Weighted cluster bounds for the t–J model on the tetramerized chain at n = 1/2

Spin-½ electrons move on an infinite one-dimensional lattice with sites A, B, C and D in each cell, and the operators c are projected so that no site is doubly occupied. Each cell's bonds, with the far end's cell offset in brackets, are of three types:
  α (in tetramers): A–B, C–D, with t = 1, J = 0.4
  β (in tetramers): B–C, with t = 1, J = 0.4
  γ (between tetramers): D–A(1), with t = 0.8, J = 0.26
Each site has two bonds.

  H = Σ_bonds [−t T_ij + J(S_i·S_j − (1/4) n_i n_j)],

with T_ij = Σ_σ (c†_iσ c_jσ + h.c.), n_i = n_i↑ + n_i↓ and S_i the spin at i. There are n = 1/2 electrons per site, or 2 per cell, and e is the ground-state energy per site. How well do clusters of 2 to 10 sites bound e from below?

Bounds are rounded outwards (lower ones down, upper ones up). Unless stated otherwise, gaps and percentages come from the printed numbers.

Single bonds. First write H as a sum of two-site operators h.
  α, 2 per cell (1 = A, 2 = B): h = −T_12 + 0.4 S_1·S_2 − 0.1 n_1 n_2. With N = 0 to 2 electrons the lowest levels are 0, −1 and −0.4.
  β, 1 per cell (1 = B, 2 = C): the same h as α.
  γ, 1 per cell (1 = D, 2 = A): h = −0.8 T_12 + 0.26 S_1·S_2 − 0.065 n_1 n_2. The levels are 0, −0.8 and −0.26.
The minima add, so e ≥ [2 × (−1) − 1 − 0.8]/4 = −0.9500.

Upper bounds come from trial states. Uncorrelated sites, filled at random, have energy −73/3200. A Fermi sea with one fixed spin direction on each site (a net spin of 0.25 per site) gives e ≤ −0.60862. Matrix-product states of bond dimension 16, 40 and 100 give e ≤ −0.64797, −0.64834 and −0.64836. A gap is the distance from a lower bound to −0.64836, relative to the energy −73/3200 + 0.64836 ≈ 0.62555 gained over the uncorrelated sites.

Anderson's clusters. Averaging a ground state over the lattice's symmetries keeps its energy and gives equivalent terms equal means. The equivalent sites are A ~ D and B ~ C. So if a cluster operator h has the same total coefficient, for each type of term, as one cell of H − μ Σ n_i, then 4e − 2μ = ⟨h⟩, which is at least the lowest level λ of h over all sectors of particle number and Sᶻ. Each bound has its own best μ, and a cluster's means refer to a mixture of the lowest states of h with the right density. Several clusters (I, II, …) may share h, and then their λ add. In equal sharing, each of them counts once for every symmetric copy that it has per cell. The table gives the lower bound on e when each total is shared equally, and when the shares are optimized. Sites are named by position, so B1 is site B of cell 1.
row | sites | bonds | largest sector | equal weights | optimized | gap | seconds
(a) | A0 B0 C0; C0 D0 A1 | 1α 1β; 1α 1γ | 6 | −0.72723 | −0.71957 | 11% | <0.1
(b) | B0 C0 D0 A1 | 1α 1β 1γ | 12 | −0.72396 | −0.71957 | 11% | <0.1
(c) | A0 B0 C0 D0 A1 | 2α 1β 1γ | 30 | −0.68707 | −0.67885 | 4.9% | 0.1
(d) | B0 C0 D0 A1 B1 C1 | 2α 2β 1γ | 90 | −0.68023 | −0.67877 | 4.9% | 0.1
(e) | A0 B0 C0 D0 A1 B1 C1 | 3α 2β 1γ | 210 | −0.67999 | −0.66371 | 2.5% | 0.3
(f) | A0 B0 C0 D0 A1 B1 C1 D1 | 4α 2β 1γ | 560 | −0.68209 | −0.66369 | 2.5% | 0.3
(g) | A0 B0 C0 D0 A1 B1 C1 D1 A2 | 4α 2β 2γ | 1680 | −0.67111 | −0.65754 | 1.5% | 2
(h) | B0 C0 D0 A1 B1 C1 D1 A2 B2 C2 | 4α 3β 2γ | 4200 | −0.66760 | −0.65715 | 1.4% | 6
With equal weights (f) loses to some smaller cluster. Optimized, (e) with 7 sites beats every equal-weight row.

Number the sites as listed, from 1. Row (a) has bonds α 12, β 23 in I and α 12, γ 23 in II. Its optimized weights, at μ = −0.36, round to
  h on I = −1.08 T_12 − T_23 + 0.4 S_1·S_2 + 0.4 S_2·S_3 − 0.09 n_1 n_2 − 0.1 n_2 n_3 + 0.22 n_1 + 0.36 n_2 + 0.18 n_3.
  h on II = −0.92 T_12 − 0.8 T_23 + 0.4 S_1·S_2 + 0.26 S_2·S_3 − 0.11 n_1 n_2 − 0.065 n_2 n_3 + 0.36 n_2 + 0.14 n_3 + 0.18 n_1.
With 0, 1, 2, … electrons the lowest levels are about 0.00, −1.193, −1.195, 0.17 on I; 0.00, −0.962, −0.966, 0.16 on II. The proved minima give e ≥ [−1.19534 − 0.96589 − 0.36 × 2]/4 ≥ −0.72031. A separate certificate, not shown, has less rounded coefficients, and its own minima over all particle numbers give −0.71957.

Row (c) has bonds α 12 34, β 23, γ 45. Its optimized weights, at μ = −0.25, round to
  h = −0.59 T_12 − 1.41 T_34 − T_23 − 0.8 T_45 + 0.35 S_1·S_2 + 0.45 S_3·S_4 + 0.4 S_2·S_3 + 0.26 S_4·S_5 − 0.03 n_1 n_2 − 0.17 n_3 n_4 − 0.1 n_2 n_3 − 0.065 n_4 n_5 + 0.08 n_1 + 0.33 n_4 + 0.09 n_5 + 0.2 n_2 + 0.3 n_3.
The levels are about 0.00, −1.60, −2.217, −2.214, −1.70, −0.06. The proved minimum gives e ≥ [−2.21710 − 0.25 × 2]/4 ≥ −0.67928. A separate certificate with less rounded coefficients gives −0.67885.

Row (d) has bonds α 23 45, β 12 56, γ 34. Its optimized weights, at μ = −0.19, round to
  h = −2(T_23 + T_45)/2 − (T_12 + T_56)/2 − 0.8 T_34 + 0.8(S_2·S_3 + S_4·S_5)/2 + 0.4(S_1·S_2 + S_5·S_6)/2 + 0.26 S_3·S_4 − 0.2(n_2 n_3 + n_4 n_5)/2 − 0.1(n_1 n_2 + n_5 n_6)/2 − 0.065 n_3 n_4 + 0.38(n_3 + n_4)/2 + 0.03(n_1 + n_6)/2 + 0.35(n_2 + n_5)/2.
The levels are about 0.00, −1.35, −2.15, −2.335, −2.27, −1.56, −0.30. The proved minimum gives e ≥ [−2.33506 − 0.19 × 2]/4 ≥ −0.67877.

Row (f) has bonds α 12 34 56 78, β 23 67, γ 45. In its certificate, at μ = −0.35, h is the sum over rows of the coefficient times the average of the operators.
operators | equal share | mean at equal shares (uncertified) | optimized coefficient, rounded
T_ij on α bonds, total −2:
  T_12, T_78 | 1/2 | 0.81 | −0.32
  T_34, T_56 | 1/2 | 0.62 | −1.68
S_i·S_j on α bonds, total 0.8:
  S_1·S_2, S_7·S_8 | 1/2 | −0.05 | 0.03
  S_3·S_4, S_5·S_6 | 1/2 | −0.08 | 0.77
n_i n_j on α bonds, total −0.2:
  n_1 n_2, n_7 n_8 | 1/2 | 0.08 | −0.1
  n_3 n_4, n_5 n_6 | 1/2 | 0.17 | −0.1
n_i on A and D, total 0.7:
  n_1, n_8 | 1/2 | 0.45 | 0.13
  n_4, n_5 | 1/2 | 0.51 | 0.57
n_i on B and C, total 0.7:
  n_2, n_7 | 1/2 | 0.53 | 0.26
  n_3, n_6 | 1/2 | 0.51 | 0.44
The terms that leave no choice add −(T_23 + T_67)/2 − 0.8 T_45 + 0.4(S_2·S_3 + S_6·S_7)/2 − 0.1(n_2 n_3 + n_6 n_7)/2 + 0.26 S_4·S_5 − 0.065 n_4 n_5.
The levels are about 0.00, −1.13, −1.76, −1.935, −1.955, −1.86, −1.62, −0.91, 0.35. The proved minimum gives e ≥ [−1.95476 − 0.35 × 2]/4 = −0.66369. Equal weights let ⟨T_12⟩ exceed ⟨T_34⟩ by 0.19, and the optimum brings both to about 0.70.

Reweighting (f) gains 0.01840, or 55% of its gap at equal weights. By the unrounded bounds of separate runs, reweighting only T_ij gives 83% of that gain, only n_i n_j gives 23%, only n_i gives 4% and only S_i·S_j gives 2%. Reweighting all but T_ij gives 78%, all but n_i n_j gives over 99%, all but n_i gives 94% and all but S_i·S_j gives 92%.

The gap 0.01533 of (f) splits among the terms of H by the difference of their uncertified means:
term | coefficient per site | mean in the bound | in the best trial state | part of the gap
T_ij on α bonds | −0.5 | 0.69898 | 0.72466 | −0.0128
T_ij on β bonds | −0.25 | 0.61431 | 0.56775 | 0.0116
T_ij on γ bonds | −0.2 | 0.58518 | 0.50900 | 0.0152
S_i·S_j on α bonds | 0.2 | −0.07381 | −0.06274 | 0.0022
n_i n_j on α bonds | −0.05 | 0.13368 | 0.12330 | 0.0005
S_i·S_j on β bonds | 0.1 | −0.10382 | −0.12917 | −0.0025
n_i n_j on β bonds | −0.025 | 0.17310 | 0.19474 | −0.0005
S_i·S_j on γ bonds | 0.065 | −0.07385 | −0.04570 | 0.0018
n_i n_j on γ bonds | −13/800 | 0.16148 | 0.17409 | −0.0002

Result: −0.65715 ≤ e ≤ −0.64836, a gap of 1.4%. The lower bound comes from row (h), by a separate certificate that is not shown. The best mean-field energy found, −0.60862, is too high by 0.03974 to 0.04853.